An electron in a fourfold-symmetric island with 10 facets

In nm, the crystal is cut out by z ≥ 0, x ≤ 3, z ≤ 1 and x + y + z ≤ 4, with their images under x → −x, y → −y and x ↔ y. Bound the lowest eigenvalue λ of the continuum −∇² with hard walls, and the confinement energy 38.1λ/m meV for an effective mass of m = 0.2 electron masses.

Bounds are rounded outwards (lower ones down, upper ones up). Gaps, percentages and energies in meV come from the printed bounds.

facet | copies | corners | area | distance from (0, 0, 1/2) | copies×area/distance
z = 0 | 1 | (−3, −1, 0), (−1, −3, 0), (1, −3, 0), (3, −1, 0), (3, 1, 0), (1, 3, 0), (−1, 3, 0), (−3, 1, 0) | 28 | 1/2 | 56
x = 3 | 4 | (3, −1, 0), (3, 1, 0), (3, 0, 1) | 1 | 3 | 4/3
z = 1 | 1 | (0, −3, 1), (3, 0, 1), (0, 3, 1), (−3, 0, 1) | 18 | 1/2 | 36
x + y + z = 4 | 4 | (3, 1, 0), (1, 3, 0), (0, 3, 1), (3, 0, 1) | 5√3/2 | 7√3/6 | 60/7

The volume is 14/3 + 4 + 3 + 35/3 = 70/3, and a ball of that volume has a lower level (Faber–Krahn), so λ ≥ 3.140. A trial state that is constant on scaled copies of the surface gives λ ≤ π²Σ(area/distance)/(3×volume) ≈ π²×101.90/(3×23.333), at most 14.37.

The section at height z has the area S = 28 − 8z − 2z² for 0 ≤ z ≤ 1. By Faber–Krahn in the plane it costs at least V = (2.4048255…)²π/S, so the lowest level of −f″ + Vf is a lower bound. With each slab's least V, integrate −f″ + Vf = 10.6f downwards from f(1) = 0:

down to z | largest S | V ≥ | −f′/f
0.95 | 18.595 | 0.977 | 19.8
0.9 | 19.18 | 0.947 | 9.68
0.85 | 19.76 | 0.919 | 6.18
0.8 | 20.32 | 0.894 | 4.34
0.75 | 20.88 | 0.870 | 3.16
0.7 | 21.42 | 0.848 | 2.30
0.65 | 21.96 | 0.827 | 1.62
0.6 | 22.48 | 0.808 | 1.04
0.55 | 22.995 | 0.790 | 0.518
0.5 | 23.50 | 0.773 | 0.022
0.45 | 24.00 | 0.757 | −0.473
0.4 | 24.48 | 0.742 | −0.994
0.35 | 24.955 | 0.728 | −1.57
0.3 | 25.42 | 0.714 | −2.25
0.25 | 25.88 | 0.702 | −3.10
0.2 | 26.32 | 0.690 | −4.26
0.15 | 26.755 | 0.679 | −6.06
0.1 | 27.18 | 0.668 | −9.46
0.05 | 27.60 | 0.658 | −19.0
0 | 28.00 | 0.648 | −485

With no node, λ ≥ 10.6. Among states even under x → −x and y → −y, Liu's Crouzeix–Raviart bound (38308 faces) puts the first two levels above 9.58 and 11.6. Given the second, Lehmann–Goerisch turns each Ritz upper bound into a lower one, here with polynomials on 86 tetrahedra:

degree | functions | lower | upper | gap/upper | time
2 | 99 | 7.9 | 11.0 | 28% | 30 ms
3 | 350 | 10.62 | 10.75 | 1.2% | 80 ms
4 | 850 | 10.719 | 10.736 | 0.16% | 0.2 s
6 | 2941 | 10.7333 | 10.7346 | 0.012% | 0.9 s

With 10.7333 ≤ λ ≤ 10.7346, the energy is 2044.69 to 2044.95 meV, of which Faber–Krahn proves 29% and the slices 99%. The lowest level that is odd under x → −x lies in [11.998, 12.037], by the same method, so it is 240.6 to 248.4 meV higher.